Combining N-representability conditions on a budget: 6 electrons in 6 orbitals of FeSi at 1.91 Å

FeSi, with its nuclei 1.91 Å apart along z. We keep 6 electrons in 6 delocalized ROHF/def2-TZVP orbitals of the triplet, named by their main parts, and freeze the other 34. Filled in the mean field: 1 = s(Si) + σ(Fe–Si), 2 = s(Si) − σ(Fe–Si). Half filled: 3 = d(Fe), 4 = dx²−y²(Fe). Empty: 5 = p(Si), 6 = σ*(Fe–Si).

H = Σ h_pq E_pq + ½ Σ (pq|rs)(E_pq E_rs − δ_qr E_ps), where E_pq = a_p†a_q + b_p†b_q, and a and b annihilate up and down electrons. Our bounds are for this finite model, defined by these rounded integrals, with h_pq = h_qp, (pq|rs) = (qp|rs) = (rs|pq) and all others zero. Repulsion integrals under 2 were replaced by their mean field. All energies are in millihartree.
h11 = −2155, h22 = −1687, h33 = −2588, h44 = −2606, h55 = −1669, h66 = −1512, h12 = 136, h13 = −102, h14 = −1, h16 = 185, h23 = 72, h26 = −28, h36 = −76
(11|11) = 395, (11|22) = 306, (11|33) = 314, (11|44) = 311, (11|55) = 353, (11|66) = 286, (22|22) = 292, (22|33) = 281, (22|44) = 280, (22|55) = 290, (22|66) = 255, (33|33) = 875, (33|44) = 840, (33|55) = 265, (33|66) = 320, (44|44) = 912, (44|55) = 262, (44|66) = 318, (55|55) = 366, (55|66) = 255, (66|66) = 262
(12|12) = 60, (13|13) = 6, (14|14) = 2, (15|15) = 66, (16|16) = 43, (23|23) = 6, (24|24) = 3, (25|25) = 23, (26|26) = 60, (34|34) = 28, (35|35) = 2, (36|36) = 11, (45|45) = 2, (46|46) = 3, (56|56) = 11
(11|13) = 10, (11|16) = −70, (11|23) = −13, (11|26) = 52, (11|36) = 3, (22|12) = 26, (22|13) = 5, (22|16) = −16, (22|23) = −8, (22|26) = 44, (22|36) = 4, (33|12) = −83, (33|13) = 42, (33|16) = −22, (33|23) = −24, (33|26) = −53, (33|36) = 64, (44|12) = −83, (44|13) = 40, (44|16) = −19, (44|23) = −23, (44|26) = −54, (44|36) = 58, (44|46) = 2, (55|12) = 31, (55|13) = 2, (55|16) = −47, (55|23) = −9, (55|26) = 55, (55|36) = 3, (66|12) = −13, (66|13) = 10, (66|16) = −28, (66|23) = −9, (66|26) = 5, (66|36) = 9
(12|13) = −8, (12|16) = 18, (12|26) = 39, (12|36) = −5, (13|16) = −5, (13|23) = −5, (13|26) = −2, (13|36) = 5, (14|24) = −3, (15|25) = 23, (15|35) = −7, (15|56) = −10, (16|23) = 4, (16|26) = −12, (16|36) = 2, (23|26) = −4, (23|36) = −5, (24|46) = −2, (25|35) = −2, (25|56) = 4, (26|36) = −6, (34|46) = 4

What is the best lower bound on the energy E of the lowest triplet that we can find, if the conditions that we add to P, Q and G may cost 800 in all? The variational 2-RDM (two-electron reduced density matrix) lower bound, or bootstrap, is a semidefinite program. Its unknowns are the one- and two-body moments (expectation values), and it minimizes ⟨H⟩ under conditions that the true state meets. The moments that it finds, the minimizer, need not be those of any state. They can be taken real, and averaged over spin rotations and the changes of orbitals' signs that leave H unchanged. For an open shell, averaging over rotations makes the program smaller but the bound weaker. We start with the sum rules ⟨N⟩ = 6, ⟨E_pq N⟩ = 6⟨E_pq⟩ and ⟨S²⟩ = 2, and with ⟨O†O⟩ ≥ 0 for every O that removes two electrons (the P condition), adds two (Q) or moves one (G).

For orbital 1, say, α1 = a1†a1, β1 = b1†b1, n1 = E11, q1 = n1 − 1, S1 is its spin, and z1, s1 and d1 project on zero, single and double occupation. A configuration lists the number of electrons in each orbital. The upper bound comes from a trial state, here the lowest triplet eigenvector, at −7941.330. Its main configurations, with their weights rounded down, are 221100 95.4%, 201102 1.9%, 021120 0.70%, 201120 0.53%, 111120 0.51%, 211101 0.37%. Numbers are computed in floating point unless they are called proved. Proved bounds are rounded outwards. Unproved energies and gains can be off by 1 in their last digit, as we round them so that they add up. Working uses the printed numbers, an expectation value given without working uses the unrounded moments, and a 0 may be a small number rounded.

P, Q and G give −7944.444, which leaves a gap of 3.114. We show a few of the moments, rounded, in units of 10⁻⁴. We mostly pick ones that differ a lot from the trial state's, or that a test below depends on.
moment | meaning | trial state | minimizer
z1 | orbital 1 empty | 86 | 137
q3n5 | excess electrons in d(Fe) times electrons in p(Si) | −4 | −87
q4n5 | excess electrons in dx²−y²(Fe) times electrons in p(Si) | 0 | −25
S1·S3 | spin correlation of orbital 1 and d(Fe) | 1 | −96
S3·S5 | spin correlation of d(Fe) and p(Si) | 0 | −173
S4·S5 | spin correlation of dx²−y²(Fe) and p(Si) | 0 | 138
E61² | a pair from orbital 1 to σ*(Fe–Si) | −697 | −1115
Against the trial state, the minimizer changes the terms of H that move no electrons by +5.55. Among the others, it saves most on moving a pair from orbital 1 to σ*(Fe–Si) (−1.80), then a pair from orbital 1 to p(Si) (−1.75), then an electron from orbital 1 to orbital 2 (−1.61).

Erdahl's T1 condition is ⟨O†O + OO†⟩ ≥ 0 for any sum O of products of three annihilators. The three-body terms cancel. T2 is like T1, but for products of a creator followed by two annihilators. The negative eigenvalues of the whole T1 matrix, over spin orbitals, add up to −2158 in those units, with most weight on products of the orbitals 126 (12%), 135 (9%), 145 (9%) and 246 (8%). Those of T2 add up to −8058, led by 5†45 (4%), 6†26 (4%), 6†46 (4%) and 6†36 (4%).

To find the numbered tests, we scan thousands of simple inequalities at the minimizer, and pick a few that it breaks, favouring short ones with a large estimated gain.

(1) W = 2 S1·S2 + S1·S3 vanishes unless orbital 1 has an unpaired electron. If only orbital 2 has one too, W ≥ −3/2, and if only 3 has, W ≥ −¾. If both have, W is ¾ in the quartet and −¾ ± ½√3 in the doublets. So, rounding down, W ≥ −(13/8) s1.
⟨(13/8) s1 + 2 S1·S2 + S1·S3⟩ = (13/8)(40) + 2(−41) + (−96) = −113, which is impossible. The trial state gives 19.5.

(2) While orbital 1 holds one electron, the other orbitals have spin ½ or 3/2, to make 1 in all. Then S1·S = ½(S² + S1² − (S − S1)²) is 1 or −½. So S1·S ≥ −½ s1.
⟨S1·S⟩ = ⟨¾ s1 + S1·S2 + S1·S3 + S1·S4 + S1·S5 + S1·S6⟩ = ¾(40) + (−41) + (−96) + (−71) + 3 + 9 = −166
⟨½ s1 + S1·S⟩ = ½(40) + (−166) = −146, which is impossible. The trial state gives 42.

(3) X = α3 + β3 + α4 + β4 + α5 − 2 takes integer values, so X(X − 1) ≥ 0.
⟨½X(X − 1)⟩ = ⟨3 − 2 α3 − 2 β3 − 2 α4 − 2 β4 − 2 α5 + α3β3 + α3α4 + β3α4 + α3β4 + β3β4 + α3α5 + β3α5 + α4β4 + α4α5 + β4α5⟩ = 30000 − 2(5010) − 2(5010) − 2(5001) − 2(5001) − 2(288) + 25 + 3337 + 1674 + 1674 + 3337 + 65 + 180 + 2 + 183 + 92 = −51, which is impossible. The trial state gives 0.5.

(4) The spin of d(Fe) can couple to orbital 1 only while that holds one electron, and S1·S3 is −¾ in a singlet and ¼ in a triplet. So S1·S3 ≥ −¾ s1.
⟨¾ s1 + S1·S3⟩ = ¾(40) + (−96) = −66, which is impossible. The trial state gives 54. Mixing in 66/120 ≈ 55% of the trial state would repair it, so alone it can close at most that much of the gap.

Three sets in braces give the orbitals for each of O's three factors. Doublet or quartet limits O to that spin. We can ask that a few orbitals have a positive reduced density matrix, with only the electron numbers and spins that the other orbitals can complete. Its higher moments are new unknowns, shared with any other condition on those orbitals.
A condition's cost is its number of Lagrange multipliers: one for an equation or inequality, and r(r + 1)/2 for each spin block with r rows, which makes 2034 for P, Q and G. Its least eigenvalue is that of its matrix at the current minimizer, in the moments' units, with a row for each distinct product of operators. Its gain is the rise in the bound when we add it and solve again. A density matrix has a row for each allowed state. Higher moments are chosen to make the least eigenvalue as large as possible, even where kept conditions share them.
These are the candidates, each tried on its own. Some come from the tests. The others are of types drawn at random, with any orbitals picked from many choices for a large estimated gain, at this minimizer or at the one with another candidate added.
condition | cost | least eigenvalue | gain
(a) (4) alone | 1 | – | 0.043
(b) (2) for every choice of orbitals | 6 | – | 0.084
(c) density matrix of {1,2,5} | 103 | −2.6 | 0.593
(d) doublet T2 on {1,2}†{4}{1,2,3,4,6} | 171 | −113 | 0.282
(e) T2 on {1,2,5}†{1}{3,4,5} | 216 | −49 | 0.181
(f) doublet T2 on {4}†{1,2,5,6}{2,3,5,6} | 276 | −137 | 0.377
(g) T1 on {3,6}{1,2,3,4}{1,2,3,6} | 510 | −93 | 1.087
(h) T1 on {2,6}{1,2,3,4}{1,2,3,6} | 510 | −127 | 1.000

Do the gains add? We try some pairs.
conditions | cost | sum of their gains | gain together
(a) and (b) | 7 | 0.127 | 0.084
(a) and (d) | 172 | 0.325 | 0.317
(a) and (e) | 217 | 0.224 | 0.181
(a) and (f) | 277 | 0.420 | 0.401
(a) and (h) | 511 | 1.043 | 1.033
(b) and (d) | 177 | 0.366 | 0.392
(b) and (g) | 516 | 1.171 | 1.191
(c) and (g) | 613 | 1.680 | 1.617
(d) and (h) | 681 | 1.282 | 1.020
(e) and (h) | 726 | 1.181 | 1.182
(f) and (h) | 786 | 1.377 | 1.179
(g) and (h) | 1020 | 2.087 | 1.191
Of these pairs, (g) and (h) overlap most, by 0.896. (b) and (d) help each other most, by 0.026.

These are all the combinations that fit the budget and leave no room for another candidate.
conditions | cost | sum of their gains | gain together
(a), (b), (c), (d), (e) and (f) | 773 | 1.560 | 1.114
(a), (b), (c), (d) and (g) | 791 | 2.089 | 1.702
(a), (b), (c), (d) and (h) | 791 | 2.002 | 1.589
(a), (b), (e) and (g) | 733 | 1.395 | 1.324
(a), (b), (e) and (h) | 733 | 1.308 | 1.188
(a), (b), (f) and (g) | 793 | 1.591 | 1.252
(a), (b), (f) and (h) | 793 | 1.504 | 1.206
We keep (a), (b), (c), (d) and (g). Adding up the separate gains would have made the same choice.

The gap is now 1.412. What is still wrong with the minimizer?
moment | meaning | trial state | minimizer
d5 | p(Si) doubly occupied | 181 | 214
S2·S4 | spin correlation of orbital 2 and dx²−y²(Fe) | −10 | −60
S3·S5 | spin correlation of d(Fe) and p(Si) | 0 | 38
S4·S5 | spin correlation of dx²−y²(Fe) and p(Si) | 0 | 102
E62 | an electron from orbital 2 to σ*(Fe–Si) | −245 | −312
Against the trial state, the minimizer changes the terms of H that move no electrons by +3.23. Among the others, it saves most on moving an electron from orbital 2 to σ*(Fe–Si) (−0.78), then an electron from orbital 1 to σ*(Fe–Si) (−0.61), then a pair from orbital 2 to σ*(Fe–Si) (−0.60).

The negative eigenvalues of T1 add up to −599, led by 145 (20%), 335 (10%), 125 (8%) and 135 (8%). Those of T2 add up to −2683, led by 5†45 (10%), 4†15 (5%), 5†35 (5%) and 6†26 (4%).

(5) Let T = S5 + S6, the spin of p(Si) and σ*(Fe–Si), and R = S − T. They must couple to spin 1, so T·S = ½(S² + T² − R²) is 0 if T² = 0, and otherwise has these ranges: T² = ¾, −½ to 1; T² = 2, −1 to 2. So 4 T² − 3 T·S ≥ 0.
⟨T²⟩ = ⟨¾ s5 + ¾ s6 + 2 S5·S6⟩ = ¾(18) + ¾(57) + 2(10) ≈ 76
⟨T·R⟩ = ⟨S1·S5 + S2·S5 + S3·S5 + S4·S5 + S1·S6 + S2·S6 + S3·S6 + S4·S6⟩ = 1 + 4 + 38 + 102 + (−2) + 3 + (−30) + 1 = 117
With T·S = T² + T·R, ⟨4 T² − 3 T·S⟩ = ⟨T² − 3 T·R⟩ = 76 − 3(117) = −275, which is impossible. The trial state gives 27.8.

(6) W = S1·S5 − 3 S4·S5 vanishes unless p(Si) has an unpaired electron. If only orbital 1 has one too, W ≥ −¾, and if only 4 has, W ≥ −¾. If both have, W is −½ in the quartet and ½ ± ½√13 in the doublets. So, rounding down, W ≥ −(11/8) s5.
⟨(11/8) s5 + S1·S5 − 3 S4·S5⟩ = (11/8)(18) + 1 − 3(102) ≈ −280, which is impossible. The trial state gives 0.

T2′ extends T2 by letting each of its two squares add its own single annihilators, on any of the same orbitals, to O.
Leaving out each addition in turn would lose 0.000, 0.067, 0.457, 0.019 and 0.785. So (4) could now be dropped. For comparison, P, Q and G would leave 0.922 with all of T1 at a cost of 2695, or 0.073 with all of T2′ at a cost of 30201.

For the member of the multiplet with Sz = S, which S₊ annihilates, instead of the average over rotations, P, Q and G alone would cost 5772 and leave an energy gap of 1.295.

For the conditions that we kept, the Lagrange multipliers write H as a constant plus terms with nonnegative expectation values (a sum-of-squares certificate, too long to print). Rounding them and the trial state, checking in exact arithmetic and rounding the result outwards proves −7942.742 ≤ E ≤ −7941.330.
Evaluating the certificate in the trial state shows where the remaining gap is, rounded so as to add up: 0.078 in P, 0.203 in Q, 0.689 in G, 0.067 in (2) for every choice of orbitals, 0.078 in the density matrix of {1,2,5}, 0.027 in doublet T2 on {1,2}†{4}{1,2,3,4,6} and 0.270 in T1 on {3,6}{1,2,3,4}{1,2,3,6}. The other condition has under 0.001.